Gap at charge neutrality of a Dirac cone in a rectangular superlattice with plane group p2mg

In the infinite plane, H = σ·p + U + mσz with p = −i∇ and

U = −0.3 C₁ − 0.4 C₂
m = 0.5
C₁ = cos y
C₂ = sin x sin y

The coordinates are the phases of the reciprocal basis vectors b₁ and b₂, the second anticlockwise of the first, and energies are in units of ħ|b₁| times the cone's velocity. Reciprocal vectors G = (h, j) have integer entries, and |G|² = h² + 0.5j². Number the bands in order as …, −1, 1, …, continuing from the bare cones. Bound Δ = min E₁(k) − max E₋₁(k).

Bounds, including those on ‖W‖ and |k| below, are rounded outwards (lower ones down, upper ones up). Percentages and bounds on Δ come from the printed numbers.

Subdivision bounds the two entries of W = U + mσz: −0.01 ≤ 0.5 − 0.3 C₁ − 0.4 C₂ ≤ 1.01 and −1.01 ≤ −0.5 − 0.3 C₁ − 0.4 C₂ ≤ 0.01. So ‖W‖ ≤ 1.01.

H has no lowest level, so a truncated matrix A gives no bound by itself. In the window |E| < 0.69, and for |k| ≤ 0.613, an omitted wave keeps a margin d = |G| − 0.613 − 1.01 − 0.69. If every d is positive, the omitted block of H − E has an inverse between ±1/d, even while W is being switched on. So by the Schur complement, with N states kept, bands −1 and 1 lie between levels N/2 and N/2 + 1 of A − R and the same levels of A + R, where R = Σ W|p⟩⟨p|W/d over the omitted states. A bound counts only if it falls inside the window. Where a coarse search puts the edges:

states | least d | E₋₁ at Γ, in A | certified | E₁ at Γ, in A | certified
22 | (√3 − 0.613) − 1.7 ≈ −0.58 | −0.4058 | no bound | 0.4058 | no bound
46 | (√5.5 − 0.613) − 1.7 ≈ 0.03 | −0.4014 | [−0.41, −0.27] | 0.4014 | [0.27, 0.41]
94 | (√11 − 0.613) − 1.7 ≈ 1.00 | −0.40120 | [−0.40120, −0.40119] | 0.40120 | [0.40119, 0.40120]

In A, E₋₁ is too low with 22 or 46 states, and E₁ is too high with 22 or 46 states. The lattice's symmetries, with the spin turned to match and time reversed for each reflection, leave 1/4 of the zone, a quadrilateral with corners Γ = (0, 0), Y = (0, 1/2), X = (1/2, 0) and S = (1/2, 1/2).

k | bare cones | E₋₁ | E₁
Γ | 0, 0 | [−0.402, −0.401] | [0.401, 0.402]
Y | −0.35, 0.35 | [−0.445, −0.444] | [0.444, 0.445]
X | −0.50, 0.50 | [−0.577, −0.576] | [0.576, 0.577]
S | −0.61, 0.61 | [−0.594, −0.593] | [0.593, 0.594]

A is affine in k. On a triangle, the top Ritz value of A + R in the centre's states up to band −1 is convex, and so greatest at a corner. Six triangles give E₋₁ ≤ −0.374:

corners | top Ritz value there
Γ, (0, 1/4), (1/4, 1/4) | −0.383, −0.411, −0.443
Γ, (1/4, 0), (1/4, 1/4) | −0.374, −0.443, −0.452
(0, 1/4), Y, (1/4, 1/4) | −0.412, −0.431, −0.442
(1/4, 0), X, (1/4, 1/4) | −0.445, −0.559, −0.452
(1/4, 1/4), Y, S | −0.458, −0.398, −0.556
(1/4, 1/4), X, S | −0.452, −0.551, −0.573

For E₁, add to A − R a large multiple of the projector on the centre's states up to band −1. By its rank, the least eigenvalue is still at most the level that bounds E₁. That is concave, and so least at a corner. Six triangles give E₁ ≥ 0.374:

corners | least eigenvalue there
Γ, (0, 1/4), (1/4, 1/4) | 0.382, 0.411, 0.442
Γ, (1/4, 0), (1/4, 1/4) | 0.374, 0.443, 0.451
(0, 1/4), Y, (1/4, 1/4) | 0.412, 0.431, 0.441
(1/4, 0), X, (1/4, 1/4) | 0.445, 0.559, 0.452
(1/4, 1/4), Y, S | 0.458, 0.398, 0.555
(1/4, 1/4), X, S | 0.452, 0.551, 0.573

Conversely, E₋₁ ≥ −0.40120 at Γ and E₁ ≤ 0.40120 there too, so Δ ≤ 0.80240. The slack is the distance to that, as a share of its size. Now bisect the worst cell repeatedly, each half keeping its parent's bound if that is better.

triangles | max E₋₁ ≤ | min E₁ ≥ | Δ ≥ | slack | time
6 + 6 | −0.374 | 0.374 | 0.748 | 6.8% | 0.1 s
24 + 24 | −0.40111 | 0.40111 | 0.80222 | 0.022% | 0.7 s

So 0.80222 ≤ Δ ≤ 0.80240. Discarding the cells whose bounds rule them out puts the maximum within 0.02 of Γ and the minimum within 0.02 of Γ, up to symmetry.